O(3) quantum rotors on the sodalite net

Each site of the infinite sodalite net (the corners and edges of space-filling truncated octahedra) has a unit vector n with 3 components, whose squared angular momentum L² has levels l(l + 1). A site has 4 neighbours.
H = ½ Σ L_i² − 4 Σ_⟨ij⟩ n_i·n_j.
Bound the ground-state energy per site, e.

Bounds are rounded outwards (lower ones down, upper ones up). Gaps come from the printed bounds.

Write the coupling as −8n·γn, where the matrix γ has 1/4 on bonds. Then −1 ≤ γ ≤ 1, and dropping L² gives e ≥ −8. Next give each bond the share |γ_ij| of its ends' kinetic energy. Its ground state is rotation invariant, and there it is |γ_ij| times the pendulum L² − 16 cos θ, with cos θ = n_i·n_j, which is tridiagonal on the zonal harmonics C_l, since cos θ C_l = ((l + 1)C_(l+1) + l C_(l−1))/(2l + 1). Its off-diagonal entries are negative, so putting any positive numbers in place of the C_l bounds it by the least ratio of a row's value to its C_l. Successive ratios C_l/C_(l−1) = 0.679, 0.469, 0.333, 0.247, 0.227, 1, 1, … give at least −10.87. The shares add up to ½ per site, so e ≥ −5.435.

Completing a square gives L_i² ≥ div F_i − F_i² for any tangent field F_i. For a matrix B = b(γ), let F_i be the part of (Bn)_i tangent to the sphere, and s = n_i·(Bn)_i. Then L_i² ≥ 2(B_ii − s) + s² − (Bn)_i², and s² − 2s ≥ −1. What is left of H is a quadratic form in unit vectors, which its extreme eigenvalue bounds, so
e ≥ tr b − 1/2 − ½ max(b² + 16γ),
with the trace taken per site and the maximum over −1 ≤ γ ≤ 1. Closed walks give tr γ² = 4/4² = 1/4, tr γ⁴ = 32/4⁴ and tr γ⁶ = 312/4⁶, while tr γ = tr γ³ = tr γ⁵ = 0.
b = 3.11 − 2.57γ has tr b = 3.11 and b² + 16γ = 9.6721 + 0.0146γ + 6.6049γ² ≤ 16.292, so e ≥ −5.536.
b = 3.95 − 2.43γ − 1.27γ² has tr b = 3.6325 and b² + 16γ = 15.6025 − 3.197γ − 4.1281γ² + 6.1722γ³ + 1.6129γ⁴ ≤ 16.063, so e ≥ −4.899.
b = 4 − 2γ − 1.1γ² − 0.75γ³ has tr b = 3.725 and b² + 16γ = 16 − 4.8γ² − 1.6γ³ + 4.21γ⁴ + 1.65γ⁵ + 0.5625γ⁶ ≤ 16.023, so e ≥ −4.787.
The spherical model's b = √(16 − 16γ) has tr b ≥ 3.8420 by Gauss quadrature, so e ≥ −4.658, which is the spin-wave energy less 1/2.

From above, independent rotors with |ψ|² = exp(κ cos θ) have ⟨cos θ⟩ = m(κ) = coth κ − 1/κ and energy ¼κm − 8m². At κ = 7.5, m = 0.86667 and e ≤ −4.383. If |ψ|² is the distribution of the directions of correlated Gaussian vectors, the bound is only −3.479.

The table collects the lower bounds, by the degree of b. Gaps to −4.383 are relative to the best trial state's zero-point energy, −4.383 + 8 = 3.617.
method | e ≥ | gap | seconds
single bonds | −5.435 | 29% | –
degree 1 | −5.536 | 32% | 0.007
degree 2 | −4.899 | 14% | 0.01
degree 3 | −4.787 | 11% | 0.01
degree 5 | −4.695 | 8.6% | 0.02
degree 8 | −4.667 | 7.9% | 0.08
square root | −4.658 | 7.6% | 0.1
So −4.658 ≤ e ≤ −4.383. Second-order perturbation theory gives −(2 × 16)/6 ≈ −5.333, below the proved floor. Spin waves give −8 + 3.842 ≈ −4.16, above a trial state.

With N components, the coupling scaled as N(N − 1), and the better lower bound's gap relative to the size of the upper bound:
N | factor | e ≥ (bonds) | e ≥ (square root) | e ≤ | state | gap
2 | 1/3 | −1.884 | −1.683 | −1.572 | product | 7.1%
5 | 10/3 | −17.60 | −14.64 | −13.84 | product | 5.8%
9 | 12 | −62.22 | −50.77 | −48.14 | product | 5.5%
16 | 40 | −205.60 | −165.89 | −158.00 | Gaussian | 5.0%
32 | 496/3 | −844.60 | −677.07 | −660.93 | Gaussian | 2.4%